Ground-state bootstrap of a ring of double wells with one diagonal

On the whole of ℝ⁴, with ħ = 1, H = 0.125p_x² + 0.5p_y² + 0.5p_z² + 0.5p_w² + V and
  V = −0.5(x² + y² + z² + w²) + (x⁴ + y⁴ + z⁴ + w⁴) + 3(x²w² + x²y² + x²z² + y²z² + z²w²) − 0.1x².
Bound the ground energy E₀ on both sides.

Bounds, including derived ones, are rounded outwards (lower ones down, upper ones up). Widths, growth factors and percentages come from the printed numbers, and keep two significant digits.

Expanded, V = x⁴ + 3x²y² + 3x²z² + 3x²w² + y⁴ + 3y²z² + z⁴ + 3z²w² + w⁴ − 0.6x² − 0.5y² − 0.5z² − 0.5w². The ground state is invariant under w → −w, z → −z, y → −y, x → −x and (y, w) → (w, y). The partial derivatives of V are
  V_x = 4x³ + 6xy² + 6xz² + 6xw² − 1.2x
  V_y = 6x²y + 4y³ + 6yz² − y
  V_z = 6x²z + 6y²z + 4z³ + 6zw² − z
  V_w = 6x²w + 6z²w + 4w³ − w
Stationarity, ⟨[H, O]⟩ = 0, gives
  O = xp_x: ⟨p_x²⟩ = 16⟨x⁴⟩ + 24⟨x²y²⟩ + 24⟨x²z²⟩ + 24⟨x²w²⟩ − 4.8⟨x²⟩
  O = yp_y: ⟨p_y²⟩ = 6⟨x²y²⟩ + 4⟨y⁴⟩ + 6⟨y²z²⟩ − ⟨y²⟩
  O = zp_z: ⟨p_z²⟩ = 6⟨x²z²⟩ + 6⟨y²z²⟩ + 4⟨z⁴⟩ + 6⟨z²w²⟩ − ⟨z²⟩
So E₀ = ⟨ε⟩, with ε = 3x⁴ + 9x²y² + 9x²z² + 9x²w² + 3y⁴ + 9y²z² + 3z⁴ + 9z²w² + 3w⁴ − 1.2x² − y² − z² − w².

Every state has ⟨O†O⟩ ≥ 0, and the ground state also has ⟨O†[H, O]⟩ ≥ 0, as O cannot lower its energy. For O = ∂_x + W, with a polynomial W, these are ⟨P⟩ ≥ 0 and ⟨N⟩ ≥ 0, where
  P = 4xV_x + W² − W_x, N = ½V_xx − 2WV_x + 0.125W_x² + 0.5W_y² + 0.5W_z² + 0.5W_w², and likewise in the other variables, with their own ⟨p²⟩ from above as the first term of P.

From below:
  O = ∂_x + 3.3x: P₁ = 16x⁴ + 24x²y² + 24x²z² + 24x²w² + 6.09x² − 3.3
  O = ∂_y + 1.3y: P₂ = 6x²y² + 4y⁴ + 6y²z² + 0.69y² − 1.3
  O = ∂_z + 1.7z: P₃ = 6x²z² + 6y²z² + 4z⁴ + 6z²w² + 1.89z² − 1.7
  O = ∂_w + 1.3w: P₄ = 6x²w² + 6z²w² + 4w⁴ + 0.69w² − 1.3
  ε − 0.125P₁ − 0.5P₂ − 0.5P₃ − 0.5P₄ = x⁴ + 3x²y² + 3x²z² + 3x²w² + y⁴ + 3y²z² + z⁴ + 3z²w² + w⁴ − 1.96125x² − 1.345y² − 1.945z² − 1.345w² + 2.5625
This equals 1.57 + 1.63x²y² + 1.02x²z² + 1.65y²z² + 1.63x²w² + 1.65z²w² + vᵀGv, where the positive pivots of G's Gaussian elimination show that it is a sum of squares:
  v = (w², z², y², x², 1), G = [1, 0.675, 0, 0.685, −0.6725; 0.675, 1, 0.675, 0.99, −0.9725; 0, 0.675, 1, 0.685, −0.6725; 0.685, 0.99, 0.685, 1, −0.980625; −0.6725, −0.9725, −0.6725, −0.980625, 0.9925], pivots ≈ 1.0, 0.54, 0.16, 0.014, 0.031
Hence E₀ ≥ 1.57.

From above:
  O = ∂_x + 6.2x: N₅ = −49.6x⁴ − 74.4x²y² − 74.4x²z² − 74.4x²w² + 20.88x² + 3y² + 3z² + 3w² + 4.205
  O = ∂_y + 3y: N₆ = −36x²y² − 24y⁴ − 36y²z² + 3x² + 12y² + 3z² + 4
  O = ∂_z + 3.3z: N₇ = −39.6x²z² − 39.6y²z² − 26.4z⁴ − 39.6z²w² + 3x² + 3y² + 12.6z² + 3w² + 4.945
  O = ∂_w + 3w: N₈ = −36x²w² − 36z²w² − 24w⁴ + 3x² + 3z² + 12w² + 4
  −ε − 0.071N₅ − 0.16N₆ − 0.14N₇ − 0.16N₈ = 0.5216x⁴ + 2.0424x²y² + 1.8264x²z² + 2.0424x²w² + 0.84y⁴ + 2.304y²z² + 0.696z⁴ + 2.304z²w² + 0.84w⁴ − 1.66248x² − 1.553y² − 1.937z² − 1.553w² − 2.270855
This equals −3.75 + 1.15x²y² + 0.714x²z² + 1.26y²z² + 1.15x²w² + 1.26z²w² + vᵀGv:
  v = (w², z², y², x², 1), G = [0.84, 0.522, 0, 0.4462, −0.7765; 0.522, 0.696, 0.522, 0.5562, −0.9685; 0, 0.522, 0.84, 0.4462, −0.7765; 0.4462, 0.5562, 0.4462, 0.5216, −0.83124; −0.7765, −0.9685, −0.7765, −0.83124, 1.479145], pivots ≈ 0.84, 0.37, 0.11, 0.048, 0.042
Hence E₀ ≤ 3.75.

Give weight 1 to x, y, z and w and weight 2 to each momentum. Both conditions, for all O up to a total weight, and stationarity, for products of two such O, form a semidefinite program in the moments. Its least and greatest ⟨H⟩ bound E₀, and its duals are checked exactly. The width between the bounds is relative to the zero-point energy, E₀ − min V ≈ 2.62.

constraints | free moments | lower | upper | width | seconds
⟨V⟩ with position moments only | 10 | −0.1251 | none | — | 0.04
weight 2, without ⟨O†[H, O]⟩ ≥ 0 | 10 | 1.63 | none | — | 0.08
weight 2 (19 operators) | 10 | 1.63 | 3.68 | 0.78 | 0.1
weight 3 (55 operators) | 27 | 2.4917 | 2.589 | 0.037 | 0.4
weight 4 (140 operators) | 60 | 2.498959 | 2.5004 | 5.5×10⁻⁴ | 2
weight 5 (316 operators) | 127 | 2.49901972 | 2.4990230 | 1.3×10⁻⁶ | 7
weight 6 (660 operators) | 245 | 2.49902012 | 2.49902015 | 1.1×10⁻⁸ | 76

Trial states give E₀ ≤ 2.527 (Hartree product) and E₀ ≤ 2.49902014 (15 oscillator states a variable). The bootstrap's upper bound passes the first at weight 4.

With constraints left out at weight 4, each bound's distance from the opposite end of the best interval, [2.49902012, 2.49902014], grows by the factor in brackets:

restriction | lower | upper
momenta appear in no product | 2.480 (×310) | 3.39 (×650)
no O above weight 2 mixes three variables | 2.498938 (×1.3) | 2.5020 (×2.2)
⟨O†O⟩ only without momenta | 2.00 (×8200) | 2.69 (×140)
no O of weight 4 acts on x | 2.4978 (×20) | 2.528 (×21)
no O of weight 4 acts on z | 2.4965 (×41) | 2.537 (×28)

The same constraints bound other means. The further columns are uncertified.

mean of | certified at weight 4 | a loose optimum at weight 2, without ⟨O†[H, O]⟩ ≥ 0 | Hartree product state
x² | [0.12026, 0.12062] | 0.1519 | 0.12
y² | [0.25988, 0.26071] | 0.38 | 0.26
z² | [0.22408, 0.22475] | 0.29 | 0.22
x²y² | [0.02890, 0.02907] | 0 within 10⁻⁴ | 0.030
z²w² | [0.05266, 0.05298] | 0 within 10⁻⁴ | 0.056
y²w² | [0.06822, 0.06909] | 0.26 | 0.066
x⁴ | [0.04215, 0.04247] | 0.1484 | 0.040
p_x² | [2.0991, 2.1031] | 1.65 | 2.14

The loose optimum has ⟨x⁴⟩/⟨x²⟩² = 6.43, while the true ratio is in [2.897, 2.937]. O = x − 0.06x³ − 0.04xy² − 0.03xz² − 0.04xw² has zero mean, ⟨O[H, O]⟩ ≤ 0.1134 and ⟨O²⟩ ≥ 0.1093, so E₁ − E₀ ≤ 1.038 (diagonalization gives 1.035). A Gaussian with variances 0.12, 0.25, 0.22 and 0.25 gives E₀ ≤ 2.5492, above the best upper bound by 1.9% of the zero-point energy.